Bounds on the spin states of a ligand-bridged pair of spin-1/2 ions, with a hole

The cluster has three orbitals and three electrons, with model parameters in eV:
- ions A and B: orbital d₁ at ε = −1; U = 4
- ligand L: orbital p at ε = −3; U = 3
Each atom has Σ εᵢnᵢ + U Σ nᵢ↑nᵢ↓. The hopping −t Σσ (c†ᵢσ cⱼσ + h.c.) has t = 1.5 for A(d₁)–L(p) and B(d₁)–L(p).

E(S) is this finite model's lowest energy with total spin S, measured from −5 eV, the rounded minimum without hopping. Which spin is lowest, and how much of the Hilbert space does a proof need?

Bounds are rounded outwards (lower ones down, upper ones up, after a tiny safety margin that can shift even round values). Unless stated otherwise, differences and percentages come from the printed numbers, and those marked ≤ are rounded up.

Write n(s) for an atom with n electrons and spin s. The atomic multiplets used below are
- A and B: 0(0) at 0; 1(1/2) at −1; 2(0) at 2
- L: 0(0) at 0; 1(1/2) at −3; 2(0) at −3

Sort the states of spin S into classes by the multiplet on each atom, merging classes that differ by a symmetry of the bond pattern. If a state's parts have lengths xₖ, then ⟨H⟩ ≥ Σ fₖxₖ² − 2Σ τₖₗxₖxₗ, where fₖ is class k's atomic energy and τₖₗ, for l < k, is the norm of the hopping between two classes. So this comparison matrix's lowest eigenvalue bounds E(S) from below. The matrix has four classes for S = 1/2 and one class for S = 3/2.

class | A L B | f | τ to earlier rows, S = 1/2 | τ to earlier rows, S = 3/2 | x² at the bound, S = 1/2 | true weight
1 | 1(1/2) 1(1/2) 1(1/2) | 0 | – | – | 0.569 | 0.569
2 | 1(1/2) 2(0) 0(0) | 1 | 2.60 to 1 | no such state | 0.335 | 0.335
3 | 2(0) 1(1/2) 0(0) | 4 | 1.50 to 2 | no such state | 0.033 | 0.033
4 | 2(0) 0(0) 1(1/2) | 6 | 2.60 to 1, 1.50 to 3 | no such state | 0.063 | 0.063

With their entries unrounded, the matrices' lowest eigenvalues are at least −2.8597 and −0.0001. Next, keep all states below a cut in f. Alone they give an upper bound. Keeping their coupling to the rest, whose own block is replaced by floors from its comparison matrix, gives a lower bound. For S = 1/2 the cuts keep 2, 4 and 6 of 8 states. The last row is a verified diagonalization, and the others took 0.03 s in all.

method | E(1/2) | E(3/2)
classes by charge alone | ≥ −2.860 | ≥ −0.001
classes by multiplet | ≥ −2.860 | ≥ −0.001
cut at 1 eV | [−2.860, 0.001] | [−0.001, 0.001]
cut at 3 eV | [−2.860, −2.145] | [−0.001, 0.001]
cut at 6 eV | [−2.860, −2.296] | [−0.001, 0.001]
all states | [−2.8597, −2.8596] | [−0.0001, 0.0001]

For S = 1/2 the multiplet bound is tight to 10⁻⁶ eV before rounding. The ground state is a doublet, and the quartet is 2859.5 to 2859.8 meV higher. Given its upper bound, the rows down to classes by charge alone already exclude the other spin shown.

With every hopping scaled, the bound by multiplet and a numerical eigenvector give these brackets.

factor | E(1/2) | E(3/2) | width/|E(1/2)|
0.25 | [−0.38214, −0.38213] | [−0.00001, 0.00001] | ≤0.01%
0.5 | [−1.11159, −1.11158] | [−0.00001, 0.00001] | ≤0.01%
1.5 | [−4.77320, −4.77319] | [−0.00001, 0.00001] | ≤0.01%
2 | [−6.76426, −6.76425] | [−0.00001, 0.00001] | ≤0.01%